A particle in a heptomino

· A · ·
B C D E
F G · ·

A to G are unit squares. Bound the lowest eigenvalue λ of the continuum −∇² in the lettered region, with ψ = 0 on its walls. How is the kinetic energy shared between the directions?

Bounds, including the ranges in percent, are rounded outwards (lower ones down, upper ones up). Gaps and those ranges come from the printed bounds.

Enlarging the region lowers λ, so the enclosing 4×3 box gives λ ≥ π²(1/16 + 1/9) ≥ 1.713. Rounding it into a disc of the same area 7 also lowers it (Faber–Krahn), so λ ≥ 2.4048²π/7 ≥ 2.595. Along a wall-to-wall chord of length ℓ, the kinetic energy is at least π²/ℓ² per unit probability. Summed over the axis-parallel chords through a point, 1/ℓ² is 1/16 + 1/9 = 25/144 in C; 1/16 + 1/4 = 5/16 in B; 1/9 + 1/4 = 13/36 in G; 1/4 + 1/4 = 1/2 in F; 1/16 + 1 = 17/16 in D and E; 1/9 + 1 = 10/9 in A. So λ ≥ 25π²/144 ≥ 1.713.

The inscribed 2×2 rectangle BCFG gives λ ≤ π²/2 ≤ 4.935. A better trial state mixes the normalized ground states of three rectangles, each extended by zero: u₁ on BCFG (2×2, level 4.935), u₂ on BCDE (4×1, level 10.49) and u₃ on ACG (1×3, level 10.97). Where they overlap, (∫uᵢuⱼ, ∫∇uᵢ·∇uⱼ) is (0.360, 1.12) for u₁u₂; (0.486, 1.74) for u₁u₃; (0.415, 0.712) for u₂u₃. These are rounded to the safe side, and ψ = 20u₁ + 3u₂ + 2u₃ has ∫ψ² ≥ 500.06 and ∫|∇ψ|² ≤ 2394.434, so λ ≤ 4.789.

Hersch's method gives each shared edge its own number p, and adds p∫ψ² over that edge to the energy on one side and −p∫ψ² on the other, which changes nothing in total. Each square then separates into intervals with these Robin coefficients at their ends (∞ at walls), and λ is at least the lowest square's level. The table gives each interval's two coefficients and its ground state, with rounded constants and coordinates measured within the square, and adds up the exact levels, each rounded down.

square | x ends: ground state | y ends: ground state | level ≥
A | (∞, ∞): sin(πx) | (−2.4, ∞): sinh(2.36(1−y)) | 9.86 − 5.56 = 4.30
B | (∞, −0.6): sin(1.05x) | (0.2, ∞): sin(1.69(1−y)) | 1.10 + 2.85 = 3.95
C | (0.6, 2.4): sin(1.43(1−x) + 0.54) | (0.6, 2.4): sin(1.43(1−y) + 0.54) | 2.04 + 2.04 = 4.08
D | (−2.4, 2.4): exp(−2.4x) | (∞, ∞): sin(πy) | −5.76 + 9.86 = 4.10
E | (−2.4, ∞): sinh(2.36(1−x)) | (∞, ∞): sin(πy) | −5.56 + 9.86 = 4.30
F | (∞, −0.2): sin(1.43x) | (∞, −0.2): sin(1.43y) | 2.05 + 2.05 = 4.10
G | (0.2, ∞): sin(1.69(1−x)) | (∞, −0.6): sin(1.05y) | 2.85 + 1.10 = 3.95

Hence λ ≥ 3.95, set by B and G. Subdividing tightens this. Each row below uses the optimal p on its grid for the lower bound, and Rayleigh–Ritz with piecewise biquadratic functions for the upper one. Graded parts grow as 1:3:5:… from both ends.

parts per side | numbers p | functions | lower | upper | gap/upper | time
1 | 7 | 15 | 4.05 | 4.42 | 8.4% | 6 ms
2 equal | 42 | 85 | 4.12 | 4.37 | 5.7% | 10 ms
4 equal | 196 | 393 | 4.23 | 4.35 | 2.8% | 20 ms
8 equal | 840 | 1681 | 4.285 | 4.338 | 1.2% | 80 ms
8 graded | 840 | 1681 | 4.308 | 4.333 | 0.58% | 80 ms
16 graded | 3472 | 6945 | 4.3247 | 4.3318 | 0.16% | 0.4 s

The certificate's 3.95 closes 78% of the gap between Faber–Krahn's 2.595 and the upper bound 4.3318.

Let T be the ground state's kinetic energy along the x axis. Multiplying that term by t is the same as dividing lengths along the axis by √t, and the new level is at most 4.3318 + (t − 1)T.

t | lower | upper | hence
0.25 | 2.4317 | 2.4393 | T ≤ 2.54
0.64 | 3.5083 | 3.5182 | T ≤ 2.29
0.81 | 3.902 | 3.914 | T ≤ 2.27
1.21 | 4.760 | 4.774 | T ≥ 2.03
1.44 | 5.222 | 5.238 | T ≥ 2.02
4 | 9.184 | 9.217 | T ≥ 1.61

With 4.3247 ≤ λ ≤ 4.3318, T is 46% to 53% of λ along x (the best trial state has 49.7%).